Classical Heisenberg spins on the simple cubic lattice, with J₁, J₂, J₄ and J₅

The infinite simple cubic lattice consists of the integer points (x, y, z), with metric R² = x² + y² + z². Each site has a classical unit vector S in three dimensions, and H = Σ J Sᵢ·Sⱼ, counting each pair once, with couplings labelled by symmetry class.

class | R² | example | pairs per site
1 | 1 | (0,0,0) to (1,0,0) | 3
2 | 2 | (0,0,0) to (1,1,0) | 6
4 | 4 | (0,0,0) to (2,0,0) | 3
5 | 5 | (0,0,0) to (2,1,0) | 12

Bound the ground-state energy per site, E₀, for (J₁, J₂, J₄, J₅) = (−4, 1, −2, 1), (5, 2, 1, −1), (−8, 1, 1, 2) and (4, 2, −1, 1).

Decimal bounds are rounded outwards (lower ones down, upper ones up). Gaps come from the printed bounds.

The Luttinger–Tisza method relaxes |S| = 1 on every site to ⟨|S|²⟩ = 1 on average. The energy is then a quadratic form in Fourier modes, so E₀ ≥ min λ(k), where λ is Λ = ½ Σ J e^(ik·r), summed over the separations r. Here k·r = ux + vy + wz.
Λ = J₁(cos u + cos v + cos w) + 2J₂(cos u cos v + cos u cos w + cos v cos w) + J₄(cos 2u + cos 2v + cos 2w) + 2J₅(cos 2u cos v + cos 2u cos w + cos u cos 2v + cos u cos 2w + cos 2v cos w + cos v cos 2w)

Symmetric points of the zone give:
k₁ = (0°, 0°, 0°): 3J₁ + 6J₂ + 3J₄ + 12J₅
k₂ = (180°, 0°, 0°): J₁ − 2J₂ + 3J₄ + 4J₅
k₃ = (180°, 180°, 0°): 3J₄ − J₁ − 2J₂ − 4J₅
k₄ = (180°, 180°, 180°): 6J₂ + 3J₄ − 3J₁ − 12J₅

For (−4, 1, −2, 1), in terms of each class's mean C = ⟨Sᵢ·Sⱼ⟩, the energy per site is E = −12C₁ + 6C₂ − 6C₄ + 12C₅ ≥ −36. A squared sum of the spins a, b, c, … of a cluster is never negative, and averaging it over the cluster's symmetry images constrains these means. Brackets give the classes of its pairs. Elaborate squares can do better than simple ones, but are listed only where they match the best bound from λ.
On the 9-site cluster a (0,0,−1), b (0,−1,0), c (−1,0,0), d (1,0,0), e (0,1,0), f (1,1,0), g (0,0,1), k (1,0,1), l (0,1,1) [df, dk, ef, el, gk, gl in class 1; ab, ac, ad, ae, bc, bd, bg, ce, cg, de, dg, eg, fk, fl, kl in 2; af, bk, cl, dl, ek, fg in a further class 3, with R² = 3; ag, be, cd in 4; ak, al, bf, bl, cf, ck in 5], ⟨|a + b + c − d − e + f − g + k + l|²⟩ = 9 − 12C₁ + 6C₂ − 6C₄ + 12C₅, so L₁ = 3 − 4C₁ + 2C₂ − 2C₄ + 4C₅ ≥ 0. So E + 9 = 3L₁ ≥ 0.
In floating point, λ = 0, −8, −8, 0 at the symmetric points. A numerical search suggests the line k = (q, 0, 0). Along it, with t = cos q, λ = 4t² + 4t − 8, which is least at t = −1/2, where it is −9. The least found is −9, at k = (120°, 0°, 0°).
Coplanar spins at azimuth k·r on the site at r, with k = (120°, 0°, 0°), all at polar angle 90° (as whenever none is given), have C = (1/2, 0, 1/2, 0) and E = −9. So E₀ = −9. Relative to the size of the upper bound, the gaps were 300% (bonds) and 0 (squares). The lower bound used only ⟨|S|²⟩ = 1, so it holds for every mode. The uniform mode has eigenvalue 0, so at magnetization M, E ≥ −9 + 9M², and a field h ≥ 18, which adds −hM, saturates the spins.

For (5, 2, 1, −1), E = 15C₁ + 12C₂ + 3C₄ − 12C₅ ≥ −42.
On the 5-site cluster a (−1,0,0), b (0,0,0), c (1,0,0), d (0,2,0), e (0,0,1) [ab, bc, be in 1; ae, ce in 2; ac, bd in 4; ad, cd, de in 5], ⟨|a + 2b + c − d + e|²⟩ = 8 + 12C₁ + 4C₂ − 2C₄ − 6C₅, so L₂ = 4 + 6C₁ + 2C₂ − C₄ − 3C₅ ≥ 0.
On the centred square a (0,−1,0), b (−1,0,0), c (0,0,0), d (1,0,0), e (0,1,0) [ac, bc, cd, ce in 1; ab, ad, be, de in 2; ae, bd in 4], ⟨|a + b + 2c + d + e|²⟩ = 8 + 16C₁ + 8C₂ + 4C₄, so L₃ = 2 + 4C₁ + 2C₂ + C₄ ≥ 0.
On a (0,−1,0), b (1,0,0), c (2,0,0), d (0,1,0) [bc in 1; ab, bd in 2; ad in 4; ac, cd in 5], ⟨|b + c − a − d|²⟩ = 4 + 2C₁ − 4C₂ + 2C₄ − 4C₅, so L₄ = 2 + C₁ − 2C₂ + C₄ − 2C₅ ≥ 0.
On a (0,−1,0), b (−1,0,0), c (0,0,0), d (1,0,0), e (0,1,0), f (0,0,2) [ac, bc, cd, ce in 1; ab, ad, be, de in 2; ae, bd, cf in 4; af, bf, df, ef in 5], ⟨|a + b + c + d + e − f|²⟩ = 6 + 8C₁ + 8C₂ + 2C₄ − 8C₅, so L₅ = 3 + 4C₁ + 4C₂ + C₄ − 4C₅ ≥ 0. So E + 183/17 = (6/17)L₂ + (9/17)L₃ + (3/17)L₄ + (45/17)L₅ ≥ 0.
Here λ = 18, 0, −2, 12 at the symmetric points. A numerical search suggests the line k = (180°, q, q). Along it, with t = cos q, λ = −8t³ + 16t² + 2t − 10, which is least at t = −0.0598. The least found is −10.0607, at k = (180°, 93.4°, 93.4°). A grid of N steps along each reciprocal period misses at most B(2π/N)²/8, where B sums bounds on Λ's second derivatives in those phases. With B = 111, the grids N = 8, 64, 8192 (refined only where needed, in interval arithmetic) have the least λ = −10, −10.0404, −10.06067, and so prove E₀ ≥ −18.6, −10.18, −10.0607, in 0.4 s.
Coplanar spins with k = (180°, 93.4°, 93.4°) have C = (−0.37287, 0.04071, −0.32864, 0.33085) and E ≤ −10.0606. So −10.0607 ≤ E₀ ≤ −10.0606. The gaps were 317% (bonds), 7.0% (squares) and 0.00099% (Luttinger–Tisza, all from the grid and rounding).

For (−8, 1, 1, 2), E = −24C₁ + 6C₂ + 3C₄ + 24C₅ ≥ −57.
On a (0,−1,0), b (1,0,0), c (2,0,0), d (0,1,0), e (0,0,1) [bc in 1; ab, ae, bd, be, de in 2; ad in 4; ac, cd, ce in 5], ⟨|a − b + 2c + d + e|²⟩ = 8 − 4C₁ − 2C₂ + 2C₄ + 12C₅, so L₆ = 4 − 2C₁ − C₂ + C₄ + 6C₅ ≥ 0.
On the sites of L₃, ⟨|a + b − 2c + d + e|²⟩ = 8 − 16C₁ + 8C₂ + 4C₄, so L₇ = 2 − 4C₁ + 2C₂ + C₄ ≥ 0. So E + 45/2 = (3/2)L₁ + 3L₆ + 3L₇ ≥ 0.
Here λ = 9, 1, 1, 9 at the symmetric points. A numerical search suggests the line k = (q, q, 0). Along it, with t = cos q, λ = 16t³ + 22t² − 12t − 17, which is least at t = 0.2200. The least found is −18.4048, at k = (77.3°, 77.3°, 0°). With B = 168, the grids N = 8, 64, 8192 have the least λ = −17, −18.3850, −18.4048, and so prove E₀ ≥ −30.0, −18.59, −18.4049, in 0.5 s.
Coplanar spins with k = (0°, 77.3°, 77.3°) have C = (0.479897, 0.162675, −0.268890, −0.294028) and E ≤ −18.4048. So −18.4049 ≤ E₀ ≤ −18.4048. The gaps were 210% (bonds), 22% (squares) and 0.00054% (Luttinger–Tisza, all from the grid and rounding).

For (4, 2, −1, 1), E = 12C₁ + 12C₂ − 3C₄ + 12C₅ ≥ −39.
On a (−1,−1,0), b (0,0,0), c (1,0,0), d (0,1,0) [bc, bd in 1; ab, cd in 2; ac, ad in 5], ⟨|a + b + c + d|²⟩ = 4 + 4C₁ + 4C₂ + 4C₅, so L₈ = 1 + C₁ + C₂ + C₅ ≥ 0. So E + 15 = 12L₈ + 3(1 − C₄) ≥ 0.
Here λ = 33, 1, −15, −15 at the symmetric points. The least found is −15, at k₃ and k₄.
Collinear spins with k = (180°, 180°, 0°) have C = (−1/3, −1/3, 1, −1/3) and E = −15. So E₀ = −15. The gaps were 160% (bonds) and 0 (squares).